Young-diagram inequalities for an SU(3) strip with three sites, ten squares and six hexagons per cell

For each n ∈ ℤ, the sites aₙ, bₙ and cₙ have three states (colours), P swaps two sites, and

H = Σₙ [P(aₙ, bₙ) + P(aₙ, cₙ) + P(cₙ, bₙ₊₁) + P(aₙ, aₙ₊₁) + P(bₙ, bₙ₊₁) + P(bₙ, cₙ₊₁) + P(cₙ, aₙ₊₂)].

Bound the ground-state energy per cell, e, in exact rationals.

Bounds and percentage ranges are rounded outwards (lower ends down, upper ends up), but values after ≈ are rounded to the nearest. The gap and percentages come from the printed bounds.

Averaged over n, let x = ⟨P(aₙ, bₙ)⟩, y = ⟨P(aₙ, cₙ) + P(cₙ, bₙ₊₁)⟩/2, z = ⟨P(aₙ, aₙ₊₁) + P(bₙ, bₙ₊₁)⟩/2 and u = ⟨P(bₙ, cₙ₊₁) + P(cₙ, aₙ₊₂)⟩/2, so that e = x + 2y + 2z + 2u. A block here is two groups of sites, with one coupling inside each and one between them. The sum P(A) of all swaps in a group equals Σ(column − row) over the boxes of its Young diagram, which has at most three rows and is written by row lengths. The swaps across are P(A; B) = P(A ∪ B) − P(A) − P(B), and α⊗β → γ gives the diagrams of A, B and A ∪ B. A block's lowest level, averaged over its images under the lattice's symmetries, is a linear inequality on the means, and a linear program combines these.

Single bonds give x ≥ −1, y ≥ −1, z ≥ −1 and u ≥ −1, so e ≥ −1 − 2 − 2 − 2 = −7. Such blocks of three gain nothing in x, y, z and u alone.

Blocks of four sites:
- P(b₁, a₂; b₂, c₂) is least for [11]⊗[2] → [211], at −2 + 1 − 1 = −2, tied with [2]⊗[11] → [211] and [2]⊗[2] → [22], so x + y + z + u ≥ −2 (the last optimum had −4).
- P(a₁, a₃; c₁, a₂) is least for [11]⊗[2] → [211], at −2 + 1 − 1 = −2, tied with [2]⊗[11] → [211] and [2]⊗[2] → [22], so y + 2z + u ≥ −2 (was −4).
- P(c₁, c₃; b₂, a₃) is least for [11]⊗[2] → [211], at −2 + 1 − 1 = −2, tied with [2]⊗[11] → [211] and [2]⊗[2] → [22], so y + u ≥ −1 (was −2).
Then e = (x + y + z + u) + (1/2)(y + 2z + u) + (1/2)(y + u) ≥ −2 − 1 − 1/2 = −7/2 = −3.5. An optimal point is x = −1/2, y = 0, z = −1/2, u = −1. Such blocks of five gain nothing in x, y, z and u alone.

Blocks of six sites:
- P(b₁, c₁, a₂, b₃, c₃; b₂) is least for [32]⊗[1] → [321], at 0 − 2 = −2, tied with [41]⊗[1] → [411], so x + y + 2z + u ≥ −2 (was −5/2).
Then e = (x + y + 2z + u) + (y + u) ≥ −2 − 1 = −3. An optimal point is x = −1, y = −1/2, z = 0, u = −1/2.

All two-group blocks of up to six among nine consecutive sites (ordered a₁, b₁, c₁, a₂, …), with 16 unknowns, stay at −3.

From above, take products of antisymmetrized blocks. A swap is −1 inside one, and between blocks its mean is the chance of equal colours. Periods of 1, 2, 3 and 4 cells were searched.
- Single sites, repeated every two cells: give colour 1 to a₁, b₂, c₂ and colour 2 to b₁, c₁, a₂. Then x = 0, y = 0, z = 0 and u = 0, so e ≤ 0.
- Pairs, repeated every three cells: antisymmetrize b₂b₃ in colours {1, 2}, c₂a₄ in colours {1, 2} and a₃c₃ in colours {1, 2}; give colour 3 to b₁, c₁, a₂. Then x = (2×0 + 1/2)/3 = 1/6, y = (4×0 − 1 + 1/2)/6 = −1/12, z = (4×0 + 1/2 − 1)/6 = −1/12 and u = (4×0 + 1/2 − 1)/6 = −1/12, so e ≤ −1/3 ≈ −0.3333.
- Up to three sites: nothing lower was found.

Numerically, weighted clusters of 9 sites certify e ≥ −2.791 (0.4 s for the best cluster tried), and a matrix-product state of bond dimension 32 certifies e ≤ −1.979 (4 s). The gap between the rational bounds −3 and −1/3 is 2.67, about 62% of the best upper bound's depth below the infinite-temperature energy of 7/3. By the numerical bounds, the rational lower bound's own error is 7 to 39% of that gap.

The matrix-product state has x = −0.237, y = −0.237, z = −0.229 and u = −0.405 (uncertified).

With coupling J on the u bonds, e = x + 2y + 2z + 2Ju. Other blocks then matter too:
- P(a₁, b₂; b₁, c₁) is least for [11]⊗[2] → [211], at −2 + 1 − 1 = −2, tied with [2]⊗[11] → [211] and [2]⊗[2] → [22], so x + 2y + z ≥ −2.
- P(a₁, c₂, a₃; a₂) is least for [21]⊗[1] → [211], at −2 − 0 = −2, so y + 2z ≥ −2.
- P(a₁, b₂, c₂, a₃; a₂) is least for [22]⊗[1] → [221], at −2 − 0 = −2, tied with [31]⊗[1] → [311], so x + y + 2z ≥ −2.

J | optimal x, y, z, u | e ≥
0 to 1/3 | 0, −2/3, −2/3, 0 | −8/3
1/3 to 1 | 0, −3/4, −1/2, −1/4 | −5/2 − (1/2)J
1 to 4 | −1, 0, 0, −1 | −1 − 2J